Local energies for the Ising model in a tilted field on a pentagon

The bonds ⟨ij⟩ are 1–2, 1–5, 2–3, 3–4, 4–5. With Pauli matrices, H = Σ J ZᵢZⱼ − Σ h Xᵢ − Σ b Zᵢ. Enclose the lowest eigenvalue E₀ for
  (a) J = −1; h = 4; b = 1
  (b) J = 1; h = 1; b = 1
  (c) J = 2; h = 1; b = 1

Bounds are rounded outwards (lower ones down, upper ones up). Percentages come from the rounded numbers as printed.

(a) No off-diagonal element is positive, so by Perron–Frobenius some ground state is nonnegative and has every symmetry. Up to the site permutations (1 2 3 4 5) and (1 2)(3 5), the amplitudes (with their weights) are ψ₁ on ↑↑↑↑↑ (1), ψ₂ on ↓↑↑↑↑ (5), ψ₃ on ↓↓↑↑↑ (5), ψ₄ on ↓↑↓↑↑ (5), ψ₅ on ↓↓↓↑↑ (5), ψ₆ on ↓↓↑↓↑ (5), ψ₇ on ↓↓↓↓↑ (5), ψ₈ on ↓↓↓↓↓ (1). The weight w counts the configurations that share an amplitude. H is symmetric for the squared norm Σ wψ², and ⟨H⟩ = Σ wψ(Hψ)/Σ wψ². On the amplitudes, H acts as
  (Hψ)₁ = −10ψ₁ − 20ψ₂
  (Hψ)₂ = −4ψ₁ − 4ψ₂ − 8ψ₃ − 8ψ₄
  (Hψ)₃ = −8ψ₂ − 2ψ₃ − 8ψ₅ − 4ψ₆
  (Hψ)₄ = −8ψ₂ + 2ψ₄ − 4ψ₅ − 8ψ₆
  (Hψ)₅ = −8ψ₃ − 4ψ₄ − 8ψ₇
  (Hψ)₆ = −4ψ₃ − 8ψ₄ + 4ψ₆ − 8ψ₇
  (Hψ)₇ = −8ψ₅ − 8ψ₆ + 2ψ₇ − 4ψ₈
  (Hψ)₈ = −20ψ₇
The row sums are −30, −24, −22, −18, −20, −16, −18, −20, so E₀ ≥ −30 (Gershgorin).

For any positive ψ, the lowest level is a weighted average of the entry-by-entry ratios Hψ/ψ, as the overlap of ψ with that nonnegative ground state shows. So the least ratio is a lower bound (Barta), while ⟨H⟩ is an upper bound. ψ = (6, 4, 3, 3, 3, 2, 2, 2) gives Hψ = (−140, −88, −70, −54, −52, −44, −44, −40), with ratios of about −23.33, −22, −23.33, −18, −17.33, −22, −22, −20. The least gives E₀ ≥ −70/3 ≥ −23.3334, and ⟨H⟩ = (−840 − 1760 − 1050 − 810 − 780 − 440 − 440 − 80)/(36 + 80 + 45 + 45 + 45 + 20 + 20 + 4) = −1240/59 ≤ −21.0169.

ψ = (12, 7, 5, 4, 4, 3, 3, 3) gives Hψ = (−260, −148, −110, −88, −80, −64, −62, −60), with ratios of about −21.67, −21.14, −22, −22, −20, −21.33, −20.67, −20. The least gives E₀ ≥ −22, and ⟨H⟩ = (−3120 − 5180 − 2750 − 1760 − 1600 − 960 − 930 − 180)/(144 + 245 + 125 + 80 + 80 + 45 + 45 + 9) ≤ −21.3195.

Hence −22 ≤ E₀ ≤ −21.3195, a gap of 6.0% of the trial energy's depth below the best unsymmetrized configuration (at −10). Numerically (uncertified) E₀ ≈ −21.3416, so the lower bound has 97% of the slack.

(b) Now
  (Hψ)₁ = −5ψ₂
  (Hψ)₂ = −ψ₁ − 2ψ₂ − 2ψ₃ − 2ψ₄
  (Hψ)₃ = −2ψ₂ − 2ψ₅ − ψ₆
  (Hψ)₄ = −2ψ₂ − 4ψ₄ − ψ₅ − 2ψ₆
  (Hψ)₅ = −2ψ₃ − ψ₄ + 2ψ₅ − 2ψ₇
  (Hψ)₆ = −ψ₃ − 2ψ₄ − 2ψ₆ − 2ψ₇
  (Hψ)₇ = −2ψ₅ − 2ψ₆ + 4ψ₇ − ψ₈
  (Hψ)₈ = −5ψ₇ + 10ψ₈
The row sums are −5, −7, −5, −9, −3, −7, −1, 5, so E₀ ≥ −9.

ψ = (3, 4, 3, 5, 2, 3, 1, 1) gives Hψ = (−20, −27, −15, −36, −9, −21, −7, 5), with ratios of about −6.67, −6.75, −5, −7.2, −4.5, −7, −7, 5. The least gives E₀ ≥ −36/5 = −7.2, and ⟨H⟩ = (−60 − 540 − 225 − 900 − 90 − 315 − 35 + 5)/(9 + 80 + 45 + 125 + 20 + 45 + 5 + 1) = −72/11 ≤ −6.5454.

ψ = (10, 13, 7, 19, 5, 11, 4, 2) gives Hψ = (−65, −88, −47, −129, −31, −75, −18, 0), with ratios of about −6.5, −6.77, −6.71, −6.79, −6.2, −6.82, −4.5, 0. The least gives E₀ ≥ −75/11 ≥ −6.8182, and ⟨H⟩ = (−650 − 5720 − 1645 − 12255 − 775 − 4125 − 360)/(100 + 845 + 245 + 1805 + 125 + 605 + 80 + 4) ≤ −6.7025.

Hence −6.8182 ≤ E₀ ≤ −6.7025, a gap of 4.3% of the trial energy's depth below the best unsymmetrized configuration (at −4). Numerically E₀ ≈ −6.7213, so the lower bound has 84% of the slack.

(c) Now
  (Hψ)₁ = 5ψ₁ − 5ψ₂
  (Hψ)₂ = −ψ₁ − ψ₂ − 2ψ₃ − 2ψ₄
  (Hψ)₃ = −2ψ₂ + ψ₃ − 2ψ₅ − ψ₆
  (Hψ)₄ = −2ψ₂ − 7ψ₄ − ψ₅ − 2ψ₆
  (Hψ)₅ = −2ψ₃ − ψ₄ + 3ψ₅ − 2ψ₇
  (Hψ)₆ = −ψ₃ − 2ψ₄ − 5ψ₆ − 2ψ₇
  (Hψ)₇ = −2ψ₅ − 2ψ₆ + 5ψ₇ − ψ₈
  (Hψ)₈ = −5ψ₇ + 15ψ₈
The row sums are 0, −6, −4, −12, −2, −10, 0, 10, so E₀ ≥ −12.

ψ = (1, 2, 1, 6, 1, 4, 1, 1) gives Hψ = (−5, −17, −9, −55, −7, −35, −6, 10), with ratios of about −5, −8.5, −9, −9.17, −7, −8.75, −6, 10. The least gives E₀ ≥ −55/6 ≥ −9.1667, and ⟨H⟩ = (−5 − 170 − 45 − 1650 − 35 − 700 − 30 + 10)/(1 + 20 + 5 + 180 + 5 + 80 + 5 + 1) = −875/99 ≤ −8.8383.

ψ = (2, 4, 2, 13, 2, 8, 2, 1) gives Hψ = (−10, −36, −18, −117, −15, −72, −11, 5), with ratios −5, −9, −9, −9, −7.5, −9, −5.5, 5. The least gives E₀ ≥ −9, and ⟨H⟩ = (−20 − 720 − 180 − 7605 − 150 − 2880 − 110 + 5)/(4 + 80 + 20 + 845 + 20 + 320 + 20 + 1) = −1166/131 ≤ −8.9007.

Hence −9 ≤ E₀ ≤ −8.9007, a gap of 5.2% of the trial energy's depth below the best unsymmetrized configuration (at −7). Numerically E₀ ≈ −8.9316, so the lower bound has 69% of the slack.